A sum of squares for free fermions on a star with five arms

The c are fermion operators, and n = c†c. There are N particles. Enclose the lowest eigenvalue E₀ of
  (a) H = n₁ − (c†₁c₂ + c†₁c₃ + c†₁c₄ + c†₁c₅ + c†₁c₆ + h.c.); N = 4
  (b) H = n₁ − (3c†₁c₂ + 3c†₁c₃ + 3c†₁c₄ + 3c†₁c₅ + 3c†₁c₆ + h.c.); N = 3

Bounds are rounded outwards (lower ones down, upper ones up). Unless stated otherwise, percentages come from the rounded numbers as printed.

(a) The aim is to write the energy as a constant plus squares A†A, whose means cannot be negative. H is unchanged by complex conjugation and the site permutations (2 3 4 5 6) and (2 3). Average the ground state over the group that these generate, and write ≃ between operators that then have equal means. Then H ≃ n₁ − 10c†₁c₂. Take
  A₁ = 3c₁ − c₂ − c₃ − c₄ − c₅ − c₆
    A₁†A₁ = 9n₁ + n₂ + n₃ + n₄ + n₅ + n₆ − (3c†₁c₂ + 3c†₁c₃ + 3c†₁c₄ + 3c†₁c₅ + 3c†₁c₆ − c†₂c₃ − c†₂c₄ − c†₂c₅ − c†₂c₆ − c†₃c₄ − c†₃c₅ − c†₃c₆ − c†₄c₅ − c†₄c₆ − c†₅c₆ + h.c.) ≃ 9n₁ + 5n₂ − 30c†₁c₂ + 20c†₂c₃
  A₂ = 2c†₁ + c†₂ + c†₃ + c†₄ + c†₅ + c†₆
    A₂†A₂ = 9 − 4n₁ − n₂ − n₃ − n₄ − n₅ − n₆ − (2c†₁c₂ + 2c†₁c₃ + 2c†₁c₄ + 2c†₁c₅ + 2c†₁c₆ + c†₂c₃ + c†₂c₄ + c†₂c₅ + c†₂c₆ + c†₃c₄ + c†₃c₅ + c†₃c₆ + c†₄c₅ + c†₄c₆ + c†₅c₆ + h.c.) ≃ 9 − 4n₁ − 5n₂ − 20c†₁c₂ − 20c†₂c₃
Let W = A₁†A₁ + A₂†A₂, and compare it with the energy term by term:
operator | coefficient in W | in 5H
c†₁c₂ | −30 − 20 = −50 | −50
n₁ | 9 − 4 = 5 | 5
n₂ | 5 − 5 = 0 | 0
c†₂c₃ | 20 − 20 = 0 | 0
1 | 9 | 0
So 5H ≃ W − 9. As ⟨W⟩ ≥ 0, E₀ ≥ −9/5 = −1.8.

For an upper bound, take the state (unnormalized; a ket lists its sites' occupations, and its own creation operators stand in the order of those sites):
  4|111100⟩ − 3|111010⟩ − |111001⟩ + 3|110110⟩ + |110101⟩ − 3|101110⟩ − |101101⟩ − 7|011110⟩ − 4|011101⟩ + 2|011011⟩ − |010111⟩ + |001111⟩ on sites 1, 2, 3, 4, 5 and 6, with ⟨c†₁c₂⟩ = ⟨c†₁c₃⟩ = ⟨c†₁c₄⟩ = 25/117, ⟨c†₁c₅⟩ = 8/39, ⟨c†₁c₆⟩ = 28/117, ⟨n₁⟩ = 46/117
This gives −6·(25/117) − 2·(8/39) − 2·(28/117) = −254/117 from the hopping and 46/117 from the site terms. So ⟨H⟩ = −16/9 ≤ −1.7777.

Hence −1.8 ≤ E₀ ≤ −1.7777, a gap of 1.0% of the energy that the trial state gains by hopping (2.171). Numerically (uncertified) E₀ ≈ −1.7913, so the upper bound has 61% of the slack. Of the unrounded lower bound's slack in the ground state, in shares rounded to add up, the squares in turn hold 39%, 61%.

(b) Average as before. Then H ≃ n₁ − 30c†₁c₂. Take
  A₁ = 8c₁ − 3c₂ − 3c₃ − 3c₄ − 3c₅ − 3c₆
    A₁†A₁ = 64n₁ + 9n₂ + 9n₃ + 9n₄ + 9n₅ + 9n₆ − (24c†₁c₂ + 24c†₁c₃ + 24c†₁c₄ + 24c†₁c₅ + 24c†₁c₆ − 9c†₂c₃ − 9c†₂c₄ − 9c†₂c₅ − 9c†₂c₆ − 9c†₃c₄ − 9c†₃c₅ − 9c†₃c₆ − 9c†₄c₅ − 9c†₄c₆ − 9c†₅c₆ + h.c.) ≃ 64n₁ + 45n₂ − 240c†₁c₂ + 180c†₂c₃
  A₂ = 7c†₁ + 3c†₂ + 3c†₃ + 3c†₄ + 3c†₅ + 3c†₆
    A₂†A₂ = 94 − 49n₁ − 9n₂ − 9n₃ − 9n₄ − 9n₅ − 9n₆ − (21c†₁c₂ + 21c†₁c₃ + 21c†₁c₄ + 21c†₁c₅ + 21c†₁c₆ + 9c†₂c₃ + 9c†₂c₄ + 9c†₂c₅ + 9c†₂c₆ + 9c†₃c₄ + 9c†₃c₅ + 9c†₃c₆ + 9c†₄c₅ + 9c†₄c₆ + 9c†₅c₆ + h.c.) ≃ 94 − 49n₁ − 45n₂ − 210c†₁c₂ − 180c†₂c₃
Let W = A₁†A₁ + A₂†A₂:
operator | in W | in 15H
c†₁c₂ | −240 − 210 = −450 | −450
n₁ | 64 − 49 = 15 | 15
n₂ | 45 − 45 = 0 | 0
c†₂c₃ | 180 − 180 = 0 | 0
1 | 94 | 0
So 15H ≃ W − 94. Thus E₀ ≥ −94/15 ≥ −6.2667.

For an upper bound, take the state:
  7|111000⟩ − 4|110100⟩ − 2|110010⟩ − |110001⟩ + 3|101100⟩ + 2|101010⟩ + 2|101001⟩ + 7|011100⟩ + 5|011010⟩ + 5|011001⟩ − |010110⟩ − |010101⟩ on sites 1, 2, 3, 4, 5 and 6, with ⟨c†₁c₂⟩ = 41/188, ⟨c†₁c₃⟩ = 43/188, ⟨c†₁c₄⟩ = 23/94, ⟨c†₁c₅⟩ = ⟨c†₁c₆⟩ = 39/188, ⟨n₁⟩ = 87/188
This gives −6·(41/188) − 6·(43/188) − 6·(23/94) − 12·(39/188) = −312/47 from the hopping and 87/188 from the site terms. So ⟨H⟩ = −1161/188 ≤ −6.1755.

Hence −6.2667 ≤ E₀ ≤ −6.1755, a gap of 1.4% of the energy that the trial state gains by hopping (6.638). Numerically E₀ ≈ −6.2268, so the upper bound has 56% of the slack. The squares hold 46%, 54%.